Error bounds on the occupation of π₈ in phenanthridine

Phenanthridine, C₁₃H₉N, has the SMILES c1ccc2c(c1)cnc1ccccc12, whose order numbers its heavy atoms. It is held planar, with these (y, z) in Å: C1 (0.08, −3.51), C2 (1.34, −2.86), C3 (1.43, −1.48), C4 (0.26, −0.68), C5 (−1.00, −1.34), C6 (−1.07, −2.75), C7 (−2.19, −0.53), N8 (−2.21, 0.77), C9 (−1.00, 1.44), C10 (−1.04, 2.85), C11 (0.12, 3.59), C12 (1.37, 2.94), C13 (1.43, 1.56), C14 (0.26, 0.77). Hydrogens lie on the outer bisectors, with C–H = 1.09 Å. Ĥ is the Coulomb Hamiltonian of 8 of its 14 valence π electrons (86 electrons in all are frozen) in 8 orbitals: π₄² π₅² π₆² π₇² of Hartree–Fock (RHF) in 6-31G, and the lowest 4 of the 7 virtual π combinations closest to the STO-3G space. Its rounded integrals define a finite-basis problem, not the continuum one. Energies are in mEh, with totals counted from E(RHF) = −551.795 Eh. The Fock levels are π₄ −390, π₅ −362, π₆ −305, π₇ −300, π₈ 144 (20% on C7), π₉ 166, π₁₀ 235 and π₁₁ 276 (17% on C14). Percentages are uncertified weights of orbitals on atoms and, below, of vectors in excitations i → a of the RHF determinant (only the largest are listed).

ψ is the lowest of 1764 ¹A′ states (in Cs), and A is the occupation of π₈, the number of electrons in that orbital. Operators are projected on these states. Enclose ⟨A⟩ in ψ from the means E, a and standard deviations σ, Δ of Ĥ, A in trial states φ: configuration interaction truncated by excitation rank. A sharp floor under the second level may be used. Bounds are rounded outwards. Widths are taken from the printed bounds; other table entries, intermediate steps and diagnostics use unrounded values.

As an exception, ratios quoted in the text come from the printed numbers. Bounds on sin θ are rounded up, and the worst-case cos θ down.

The one-electron matrix of A has the rounded eigenvalues 0 (×7), 1. Filling the unrounded ones from either end with 4 pairs gives A₋ = 0 ≤ A ≤ A₊ = 2. The determinant is an eigenstate of A, with Δ = 0, and its σ² = 207² is 7.2% π₆ π₇ → π₈ π₉, 6.5% π₄ π₆ → π₉ π₁₁ and 4.5% π₄ π₇ → π₉ π₁₁. The second ¹A′ level (29% π₆ → π₈), rounded down, is β = 210. A verified Cholesky factorization of Ĥ − β plus a rank-one term proves that only ψ lies below it (this step needs the whole matrix, and is not timed below).

Write ψ = φ cos θ + χ sin θ, with χ ⊥ φ. Any admixture of levels above β adds to the spread of φ's energy, so (Temple, Eckart) tan θ ≤ σ/(β − E), which for CISD is 66.37/(210 + 55.3): at worst, sin θ = 0.243 and cos θ = 0.9700. If B ⪰ 0 has mean b in φ, Cauchy–Schwarz gives ⟨B⟩ ≥ ⟨ψ|B|φ⟩²/b ≥ (b cos θ − Δ sin θ)²/b for a positive bracket (Weinhold). Here a = 0.038 and Δ = 0.2250. For B = A the bracket is 0.038×0.9700 − 0.2250×0.243 = −0.018, which adds nothing to A₋. For B = 2 − A the bracket is 1.962×0.9700 − 0.2250×0.243 = 1.848, so ⟨A⟩ ≤ 2 − 1.848²/1.962 ≈ 0.26.

The same steps for each trial state, with the milliseconds taken to find it, give:
φ | dimension | ms | E | σ | a | Δ | sin θ ≤ | lower | upper
RHF | 1 | <0.1 | 0.0 | 207 | 0.000 | 0 | 0.702 | A₋ | 0.99
CISD | 153 | 1 | −55.3 | 66.4 | 0.038 | 0.225 | 0.243 | A₋ | 0.26
CISDT | 569 | 20 | −55.5 | 64.6 | 0.039 | 0.227 | 0.237 | A₋ | 0.26
CISDTQ | 1195 | 160 | −58.5 | 12.1 | 0.046 | 0.248 | 0.0451 | 0.026 | 0.072
CISDTQ5 | 1611 | 380 | −58.6 | 11.3 | 0.046 | 0.248 | 0.0423 | 0.027 | 0.071
CISDTQ56 | 1747 | 490 | −58.6 | 1.13 | 0.0461 | 0.248 | 0.00422 | 0.0440 | 0.0483

The width at CISDTQ56 is 9.3% of 0.0461, the distance from RHF's 0 to the uncertified true 0.0461.

Diagonalization (uncertified) gives E₀ = −58.62 and ⟨A⟩ = 0.04610, and locates the slack. For some of the trial states, the table compares the bound on sin θ that an exact E₀ would allow with the true value, and then shows what the error χ is made of and how much it changes ⟨A⟩:
φ | E − E₀ | Eckart's √((E − E₀)/(β − E₀)) | true sin θ | χ | cosine of χ and (A − a)φ | linear term, sin 2θ ⟨χ, Aφ⟩ | ⟨A⟩ − a
CISD | 3.4 | 0.12 | 0.054 | 82% quadruples | 0.21 | 0.0051 | 0.0080
CISDT | 3.1 | 0.11 | 0.052 | 89% quadruples | 0.20 | 0.0047 | 0.0074
CISDTQ | 0.073 | 0.017 | 0.0062 | 82% 6-fold excitations | 0.079 | 0.00024 | 0.00030
CISDTQ5 | 0.063 | 0.016 | 0.0057 | 96% 6-fold excitations | 0.073 | 0.00021 | 0.00025
CISDTQ56 | 0.00046 | 0.0014 | 0.00041 | 81% 8-fold excitations | 0.011 | 2.2×10⁻⁶ | 2.5×10⁻⁶

At CISDT, the bound on sin θ is 4.6 times the truth: it allows for an error only 269 above E₀, while the root-mean-square excitation is 1240. For CISDT, (A − a)φ is 97% doubles and χ mainly quadruples, and taking the two as parallel overstates the linear term 5.0-fold.

With CISDTQ56's sin θ ≤ 0.00422, other observables are bounded too:
observable | range | RHF | a | Δ | lower | upper
quadrupole moment Θ_xx, ½Σq(3x² − r²) over all charges q, about the centre of nuclear charge (in ea₀²) | [−51, 29.3] | −11.78 | −11.74 | 11.4 | −11.84 | −11.64
dipole moment μ_z, Σqz over all charges q, about the centre of nuclear charge (in D) | [−74, 70] | −1.67 | −1.65 | 9.94 | −1.74 | −1.56